Zero-point energy of HSLi with the exact kinetic energy

In HSLi, let ρ₁ and ρ₂ be the vectors from the central S to H and Li, in units of 1.345 and 2.145 Å, and θ the angle between them. Put uᵢ = 1/|ρᵢ|, zᵢ = 1 − uᵢ and d = cos θ + 0.079. With the commonest isotopes and the centre of mass removed, in cm⁻¹,

H = −9.246∇₁² − 0.5222∇₂² − (0.5399∇₁ + 0.3385∇₂)² + V₁ + V₂ + (9.246u₁² + 0.5222u₂²)(392d² + 168d³) + W,
V₁ = 184000z₁² − 59000z₁³ + 40000z₁⁶,
V₂ = 133000z₂² − 51000z₂³ + 50000z₂⁶,
W = −250z₁z₂ − 5000z₁u₁d − 1800z₂u₁d.

The potential was fitted to B3LYP/def2-TZVPP gradients near equilibrium, except for the sixth powers, which were added to keep each Vᵢ above most of its quadratic term. The rounded numbers define H. Bound the lowest of its levels E₀ ≤ E₁ ≤ … with zero angular momentum. All claims are about this model, not about experiment.

Bounds, including any figure marked "at least", are rounded outwards (lower ones down, upper ones up), and the coefficients of inequalities in the safe direction. Gaps and percentages come from the printed bounds.

Three steps lead to a solvable operator below H. The term with the sum of gradients is the central S atom's kinetic energy, which is nonnegative and is dropped. By Sturm's theorem V₁ ≥ 152000z₁² and V₂ ≥ 108000z₂². And completing squares, −250z₁z₂ ≥ −66.4z₁² − 236z₂², −5000z₁u₁d ≥ −11300z₁² − 60·9.246u₁²d² and −1800z₂u₁d ≥ −1470z₂² − 60·9.246u₁²d²; the bend on the other bond is lowered by the same 120d², to match.

At zero angular momentum ψ depends only on the lengths ρᵢ and on c = cos θ, and on ρ₁ρ₂ψ each −∇ᵢ² acts as −∂²/∂ρᵢ² + uᵢ²L², with L² = −∂_c(1 − c²)∂_c. What is left therefore separates, since both bonds see the same angular operator L² + 272d² + 168d³. Its lowest levels λ are at least 15.38, 45.34 and 71.61, as found in Legendre polynomials with the potential among high degrees replaced by its minimum.

Each bond is then a Kratzer problem k(−∂²/∂ρ² + λu²) + Dz², with levels D(1 − g/n²) for g = D/k and n = v + ½ + √(g + λ + ¼), v = 0, 1, …. For S–H, k = 9.246 and D = 152000 − 66.4 − 11300 = 140633.6, so g ≈ 15210.2 and the lowest has n − √g ≈ 0.563350 and an energy of at least 1276.03. For S–Li, k = 0.5222 and D = 108000 − 236 − 1470 = 106294, so g ≈ 203550 and the lowest has n − √g ≈ 0.517321 and an energy of at least 243.34. Adding the two bonds' energies at the same λ, for quanta (v₁, v₂, angular), gives E₀ ≥ 1519.37 from (0, 0, 0), E₁ ≥ 1807.53 from (0, 0, 1), E₂ ≥ 1987.39 from (0, 1, 0) and E₃ ≥ 2059.32 from (0, 0, 2) (100 ms).

That bound on E₀ is 273 under the best upper bound below, or 15% of E₀. In the best trial state below (uncertified), the central atom's kinetic energy accounts for 49 of it, the lowered stretching curves for 140 and the cross terms for 72; the other 12 is gained by relaxing the state.

Temple's inequality needs a bound on E₁ above E₀ ≈ 1792.2, and 1807.53 leaves a margin of only 15. Call the separable operator H₀. The levels of H₀ + t(H − H₀) rise with t, so a lower bound at one t holds at all larger t, and for H. If at some t a level's Ritz value is under the known bound on the next, Lehmann's method bounds that level and all lower ones from below. Starting from the separable state (0, 1, 0), with 520 functions (29 s):

t | known | Ritz value of the level beneath, at this t | new bounds
0.44 | E₂ ≥ 1987.39 | 1969.4 | E₁ ≥ 1964.2

Now take ρ₁^139.4 exp(−139ρ₁) ρ₂^457.3 exp(−457ρ₂) (1 − cos θ)^10(1 + cos θ)^9 times a polynomial in ρ₁, ρ₂ and cos θ. All integrals are rational multiples of its norm (4.3 s). The Ritz energy ε is an upper bound, and with E₁ ≥ 1964.2 and the variance σ², Temple's lower bound is ε − σ²/(1964.2 − ε), provided that the denominator is positive.

degree | functions | ε | σ² | Temple's bound | gap/E₀
0 | 1 | 1802 | 8413 | 1749 | 3.0%
2 | 10 | 1794 | 2329 | 1779 | 0.84%
4 | 35 | 1792.5 | 297.4 | 1790.6 | 0.11%
6 | 84 | 1792.27 | 90.83 | 1791.73 | 0.030%
8 | 165 | 1792.24 | 31.49 | 1792.04 | 0.011%
10 | 286 | 1792.224 | 12.70 | 1792.150 | 0.0041%

So 1792.150 ≤ E₀ ≤ 1792.224 for HSLi. The harmonic frequencies of this H are 2649.0, 581.6 and 391.3, and half their sum, 1810.95, is too high by at least 18. The best state has ⟨z₁⟩ = 0.00966, ⟨z₂⟩ = 0.00281 and ⟨d⟩ = −0.013, uncertified.

Gaps and ratios use the printed bounds unless stated. Intermediate decimals and uncertified values are each rounded from full precision, but the half sum and the gain from relaxing use the printed ones. The final lower bound is the row of degree 10.